Keeping one direction of a positive remainder for a cosh-type well in two-dimensional hyperbolic space

(a) A particle in two-dimensional hyperbolic space of curvature −1 has H = −∇² + V with V = 4 cosh²r − 2 sech⁴r − 4 sech⁶r (ħ²/2m = 1), where r is the distance from a fixed point. E₀ is its lowest energy. Compare V with a solvable potential, then improve that bound by the Cauchy–Schwarz inequality.
(b) As in (a), with V = 4 cosh²r − 6 sech⁴r − 4 sech⁶r.

Bounds are rounded outwards (lower ones down, upper ones up). Percentages come from the rounded numbers as printed.

(a) The ground state has no node, so work among radial states. Here ∇²ψ = ψ″ + ψ′ coth r, with weight sinh r. Put y = sech²r ∈ (0, 1], so that y′ = −2y tanh r, tanh²r = 1 − y and V = 4/y − 2y² − 4y³.

With the Pöschl–Teller potential V₀ = −99y/4, H₀ has levels eₙ = 1/4 − (4 − 2n)² for n < 2, and a continuum from 1/4. It has φ = (sech r)^(9/2) at energy e₀ = −63/4 and a gap Δ = 12 above it. The remainder P = V − V₀ − 77/4 is nonnegative,
  y(V − V₀ − 77/4) = 4 − 77y/4 + 99y²/4 − 2y³ − 4y⁴ = (y − 9/20)²[(1 − y)(48/5 + 4y) + 719/775] + (7744/775)(y − 761/1760)² ≥ 0
and dropping it gives E₀ ≥ −63/4 + 77/4 = 7/2.

Keep instead P ≥ |Pφ⟩⟨Pφ|/⟨P⟩ and H₀ ≥ e₀ + Δ(1 − |φ⟩⟨φ|). Their sum exceeds e₀ by at least the lower eigenvalue δ of a 2 × 2 matrix on the span of φ and Pφ, with trace Δ + ⟨P²⟩/⟨P⟩ and determinant Δ⟨P⟩. Averaging over the normalized φ², ⟨yⁿ⁺¹⟩/⟨yⁿ⟩ = (n + 4)/(n + 5), so ⟨1/y²⟩ = 2, ⟨1/y⟩ = 4/3, ⟨y⟩ = 4/5, ⟨y²⟩ = 2/3, ⟨y³⟩ = 4/7, ⟨y⁴⟩ = 1/2, ⟨y⁵⟩ = 4/9 and ⟨y⁶⟩ = 2/5. Then
  ⟨P⟩ = ⟨4/y − 77/4 + 99y/4 − 2y² − 4y³⟩ = 16/3 − 77/4 + 99/5 − 4/3 − 16/7 = 317/140
  ⟨P²⟩ = ⟨16/y² − 154/y + 9097/16 − 7751y/8 + 10521y²/16 + 55y³ − 194y⁴ + 16y⁵ + 16y⁶⟩ = 32 − 616/3 + 9097/16 − 7751/10 + 3507/8 + 220/7 − 97 + 64/9 + 32/5 = 32477/5040
  trace = 12 + (32477/5040)/(317/140) = 169421/11412 and determinant = 951/35
so E₀ ≥ 7/2 + δ = 7/2 + 169421/22824 − √((169421/22824)² − 951/35) > 5.638. From above, φ itself gives E₀ ≤ 7/2 + 317/140 = 807/140 < 5.765.

Take ψ = (1 − y/4)φ with φ = (sech r)^(9/2), so that ψ′/φ = (13y/8 − 9/2) tanh r. With the same moments,
  norm = ⟨1 − y/2 + y²/16⟩ = 1 − 2/5 + 1/24 = 77/120
  kinetic = ⟨81/4 − 279y/8 + 1105y²/64 − 169y³/64⟩ = 81/4 − 279/10 + 1105/96 − 169/112 = 7901/3360
  potential = ⟨4/y − 2 + y/4 − 2y² − 3y³ + 15y⁴/8 − y⁵/4⟩ = 16/3 − 2 + 1/5 − 4/3 − 12/7 + 15/16 − 1/9 = 6613/5040
and E₀ ≤ (7901/3360 + 6613/5040)/(77/120) = 36929/6468 < 5.710.

So 5.638 ≤ E₀ ≤ 5.710, a gap of 0.94% of the zero-point energy (7.69). Numerically (uncertified) E₀ ≈ 5.6935. On the same scale the lower bounds 3.500 and 5.638 miss it by 29% and 0.72%, and the upper bounds 5.765 and 5.710 by 0.93% and 0.21%. The projection recovers 97% of what dropping P lost.

(b) Put y = sech²r ∈ (0, 1], so that y′ = −2y tanh r, tanh²r = 1 − y and V = 4/y − 6y² − 4y³.

With the Pöschl–Teller potential V₀ = −99y/4, H₀ has levels eₙ = 1/4 − (4 − 2n)² for n < 2, and a continuum from 1/4. It has φ = (sech r)^(9/2) at energy e₀ = −63/4 and a gap Δ = 12 above it. The remainder P = V − V₀ − 551/30 is nonnegative,
  y(V − V₀ − 551/30) = 4 − 551y/30 + 99y²/4 − 6y³ − 4y⁴ = (y − 1/2)²[(1 − y)(14 + 4y) + 14/15] + (49/60)(y − 4/7)² ≥ 0
and dropping it gives E₀ ≥ −63/4 + 551/30 = 157/60.

Averaging over the normalized φ², ⟨yⁿ⁺¹⟩/⟨yⁿ⟩ = (n + 4)/(n + 5), so ⟨1/y²⟩ = 2, ⟨1/y⟩ = 4/3, ⟨y⟩ = 4/5, ⟨y²⟩ = 2/3, ⟨y³⟩ = 4/7, ⟨y⁴⟩ = 1/2, ⟨y⁵⟩ = 4/9 and ⟨y⁶⟩ = 2/5. Then
  ⟨P⟩ = ⟨4/y − 551/30 + 99y/4 − 6y² − 4y³⟩ = 16/3 − 551/30 + 99/5 − 4 − 16/7 = 101/210
  ⟨P²⟩ = ⟨16/y² − 2204/(15y) + 481801/900 − 19143y/20 + 64077y²/80 − 2251y³/15 − 162y⁴ + 48y⁵ + 16y⁶⟩ = 32 − 8816/45 + 481801/900 − 19143/25 + 21359/40 − 9004/105 − 81 + 64/3 + 32/5 = 923/1400
  trace = 12 + (923/1400)/(101/210) = 27009/2020 and determinant = 202/35
so E₀ ≥ 157/60 + δ = 157/60 + 27009/4040 − √((27009/4040)² − 202/35) > 3.063. From above, φ itself gives E₀ ≤ 157/60 + 101/210 = 1301/420 < 3.098.

So 3.063 ≤ E₀ ≤ 3.098, a gap of 0.39% of the zero-point energy (9.09). Numerically (uncertified) E₀ ≈ 3.0860. On the same scale the lower bounds 2.616 and 3.063 miss it by 5.2% and 0.25%, and the upper by 0.13%. The projection recovers 95% of what dropping P lost.